The order of the low levels of Li₂H⁵⁺ (line with spacings R and 2R, R = 1 bohr)

Two electrons move in the continuum around fixed nuclei: Li(1), Li(2) and H lie on a line in that order, with spacings R and 2R, where R = 1. In atomic units Ĥ = h₁ + h₂ + 1/r₁₂, with h = −∇²/2 − 3/r_Li(1) − 3/r_Li(2) − 1/r_H. Energies omit the nuclear repulsion, 9/1 + 3/2 + 3/3 = 11.5. The point group is C∞v, of whose rotations about the z axis only multiples of 45° are used to sort the states. Levels are numbered 1¹Σ⁺, 2¹Σ⁺, … in each sector. How much of their order can be proved?

Bounds are rounded outwards (lower ones down, upper ones up). Gaps come from the printed numbers.

The states of h below −1.16 are counted by the eigenvalues above 1 of its Birman–Schwinger kernel. Expanding that in 1950 Sturmians, with a bound on the rest, shows that eigenvalue number 31 is at most 0.972, so there are only 30: 10×σ + 6×π + 3×δ + φ. Gaussian orbitals |i⟩ approximate those, and 3×σ + 2×π more allow for correlation. Bounds on their residuals prove h ≥ Σ eᵢ|i⟩⟨i| − 1.16(1 − P), where P projects on all 37. These are the main ones used below, with their radius about the centre of charge, their mean inverse distance from each kind of centre (which shows where they sit) and their e:

orbital | √⟨r²⟩ | ⟨1/r_Li(1)⟩ | ⟨1/r_Li(2)⟩ | ⟨1/r_H⟩ | e
1σ | 0.720 | 1.99 | 2.17 | 0.42 | −8.615
2σ | 0.872 | 2.22 | 2.05 | 0.42 | −6.740
1π | 1.23 | 0.97 | 1.01 | 0.40 | −3.871
3σ | 1.67 | 0.62 | 0.90 | 0.74 | −3.401
4σ | 1.8 | 0.83 | 0.67 | 0.63 | −2.939
5σ | 1.9 | 0.86 | 0.81 | 0.34 | −2.626

Without repulsion a configuration has its bare energy, the sum of its e. A state with an electron outside P is only known to lie above −8.615 − 1.16 = −9.775, a ceiling on every bound from these orbitals. Bazley's projection restores part of the repulsion: by Cauchy–Schwarz, 1/r₁₂ is at least the operator that is (Q r₁₂ Q)⁻¹ on a set Q of configurations and 0 elsewhere, so that replacement lowers every level. Here Q holds all 1369 products, and the true Ĥ in the same space gives upper bounds (56 s). Each gap is relative to the level's distance below the one-electron ion at −8.611.

level | leading configuration (uncertified) | its bare energy | lower | upper | gap
1¹Σ⁺ | (1σ)² 97% | −8.615 − 8.615 = −17.230 | −15.826 | −15.740 | 1.2%
1³Σ⁺ | 1σ 2σ over 99% | −8.615 − 6.740 = −15.355 | −14.418 | −14.393 | 0.43%
2¹Σ⁺ | 1σ 2σ 97% | −8.615 − 6.740 = −15.355 | −13.657 | −13.476 | 3.7%
3¹Σ⁺ | (2σ)² 94% | −6.740 − 6.740 = −13.480 | −12.176 | −12.044 | 3.8%
1³Π | 1σ 1π 98% | −8.615 − 3.871 = −12.486 | −11.653 | −11.628 | 0.83%
1¹Π | 1σ 1π 96% | −8.615 − 3.871 = −12.486 | −11.538 | −11.481 | 2.0%
2³Σ⁺ | 1σ 3σ 96% | −8.615 − 3.401 = −12.016 | −11.406 | −11.392 | 0.50%
4¹Σ⁺ | 1σ 3σ 92% | −8.615 − 3.401 = −12.016 | −11.345 | −11.312 | 1.2%
3³Σ⁺ | 1σ 4σ 93% | −8.615 − 2.939 = −11.554 | −10.956 | −10.938 | 0.77%
5¹Σ⁺ | 1σ 4σ 89% | −8.615 − 2.939 = −11.554 | −10.914 | −10.872 | 1.9%
4³Σ⁺ | 1σ 5σ 92% | −8.615 − 2.626 = −11.241 | −10.594 | −10.564 | 1.5%

The same calculation puts every other level at −10.550 or above, so exactly 5·1 + 1·2 + 4·3 + 1·6 = 25 states lie lower, counting each level's spin and spatial degeneracy. The proved order is 1¹Σ⁺ < 1³Σ⁺ < 2¹Σ⁺ < 3¹Σ⁺ < 1³Π < 1¹Π < 2³Σ⁺ < 4¹Σ⁺ < 3³Σ⁺ < 5¹Σ⁺ < 4³Σ⁺.

Separate Temple–Lehmann bounds with correlated Gaussians narrow 1¹Σ⁺ to [−15.7463609, −15.7463277], 1³Σ⁺ to [−14.3942988, −14.3942753], 2¹Σ⁺ to [−13.49124, −13.49090] and 1³Π to [−11.631643, −11.631114].

Where one configuration makes up at least half of both a triplet and a singlet of the same symmetry, the best of these enclosures test Hund's rule. The means are those of the pure configuration in each spin:

configuration | levels | ⟨r₁₂⟩ | ⟨1/r₁₂⟩ | singlet − triplet | lower level
1σ 2σ | 1³Σ⁺, 2¹Σ⁺ | 1.16, 0.681 | 0.968, 2.00 | [0.9030353, 0.9033988] | triplet
1σ 1π | 1³Π, 1¹Π | 1.32, 1.19 | 0.885, 1.09 | [0.093114, 0.150643] | triplet
1σ 3σ | 2³Σ⁺, 4¹Σ⁺ | 1.80, 1.77 | 0.656, 0.775 | [0.047, 0.094] | triplet
1σ 4σ | 3³Σ⁺, 5¹Σ⁺ | 1.83, 1.82 | 0.650, 0.719 | [0.024, 0.084] | triplet